A hexomino in the magnetic field B = 2.5

■ · ·
■ ■ ·
■ ■ ■

These unit squares have the origin at the picture's lower left corner. Bound the lowest eigenvalue λ₁ of the continuum (−i∇ − A)², with curl A = B and hard walls.

Bounds, including that on |A|, are rounded outwards (lower ones down, upper ones up). Percentages come from the printed bounds.

The flux is 2.5×6/2π = 2.39 quanta. Take A = B(−0.1x − 0.5y + 0.7, 0.5x + 0.1y − 0.7).

hull corner | A/B | squared
(0, 0) | (0.7, −0.7) | 0.98
(3, 0) | (0.4, 0.8) | 0.8
(3, 1) | (−0.1, 0.9) | 0.82
(1, 3) | (−0.9, 0.1) | 0.82
(0, 3) | (−0.8, −0.4) | 0.8

So |A| ≤ 0.99B, and by the triangle inequality no √λₙ moves faster than 0.99 per unit of B. If the bound so carried for level n exceeds Ritz value n − 1, Lehmann–Goerisch restores tight lower bounds below n. Each step thus spends at least one level. At B = 0, where Lehmann–Goerisch starts the chain from Liu's bound on a higher level, 4.5040 ≤ λ₁ ≤ 4.5043. Each row carries one bound to the next field, checks it against the Ritz value below it, and encloses λ₁ there.

at the old B | new B | carried bound | Ritz | λ₁
λ₁₇ ≥ 46.81 | 0.16 | (√46.81 − 0.1584)² ≥ 44.66 | λ₁₆ ≤ 44.33 | 4.505 to 4.507
λ₁₆ ≥ 44.08 | 0.2 | (√44.08 − 0.0396)² ≥ 43.55 | λ₁₅ ≤ 43.37 | 4.506 to 4.508
λ₁₄ ≥ 42.78 | 0.5 | (√42.78 − 0.297)² ≥ 38.98 | λ₁₃ ≤ 38.56 | 4.521 to 4.522
λ₁₃ ≥ 38.23 | 0.64 | (√38.23 − 0.1386)² ≥ 36.53 | λ₁₂ ≤ 36.13 | 4.532 to 4.533
λ₁₂ ≥ 35.95 | 0.76 | (√35.95 − 0.1188)² ≥ 34.53 | λ₁₁ ≤ 34.21 | 4.544 to 4.545
λ₁₁ ≥ 34.15 | 1.1 | (√34.15 − 0.3366)² ≥ 30.32 | λ₁₀ ≤ 30.20 | 4.588 to 4.589
λ₁₀ ≥ 30.02 | 1.4 | (√30.02 − 0.297)² ≥ 26.85 | λ₉ ≤ 26.75 | 4.640 to 4.641
λ₉ ≥ 26.52 | 1.56 | (√26.52 − 0.1584)² ≥ 24.91 | λ₈ ≤ 24.79 | 4.672 to 4.674
λ₈ ≥ 24.66 | 1.7 | (√24.66 − 0.1386)² ≥ 23.30 | λ₇ ≤ 23.18 | 4.704 to 4.705
λ₇ ≥ 23.06 | 2.18 | (√23.06 − 0.4752)² ≥ 18.72 | λ₆ ≤ 18.51 | 4.831 to 4.833
λ₆ ≥ 18.49 | 2.42 | (√18.49 − 0.2376)² ≥ 16.50 | λ₅ ≤ 16.39 | 4.907 to 4.908
λ₅ ≥ 16.35 | 2.5 | (√16.35 − 0.0792)² ≥ 15.71 | λ₄ ≤ 13.85 | 4.93374 to 4.93409

After 12 steps with 1121 quintic functions (2.3 s), 4.93374 ≤ λ₁ ≤ 4.93409, a width of 0.081% of the magnetic shift, which is about 4.93409 − 4.5040 = 0.43009. Also 8.906 ≤ λ₂ ≤ 8.908 and 12.18 ≤ λ₃ ≤ 12.19. The Landau bound λ₁ ≥ B reaches 51% of λ₁, and the diamagnetic bound, which is the field-free 4.5040, reaches 91%. Uncertified, the field-free state has the position covariance C ≈ [0.159, −0.031; −0.031, 0.159], so its shift B² det C/tr C ≈ 0.478 in the best linear gauge is 1.11 times the true one.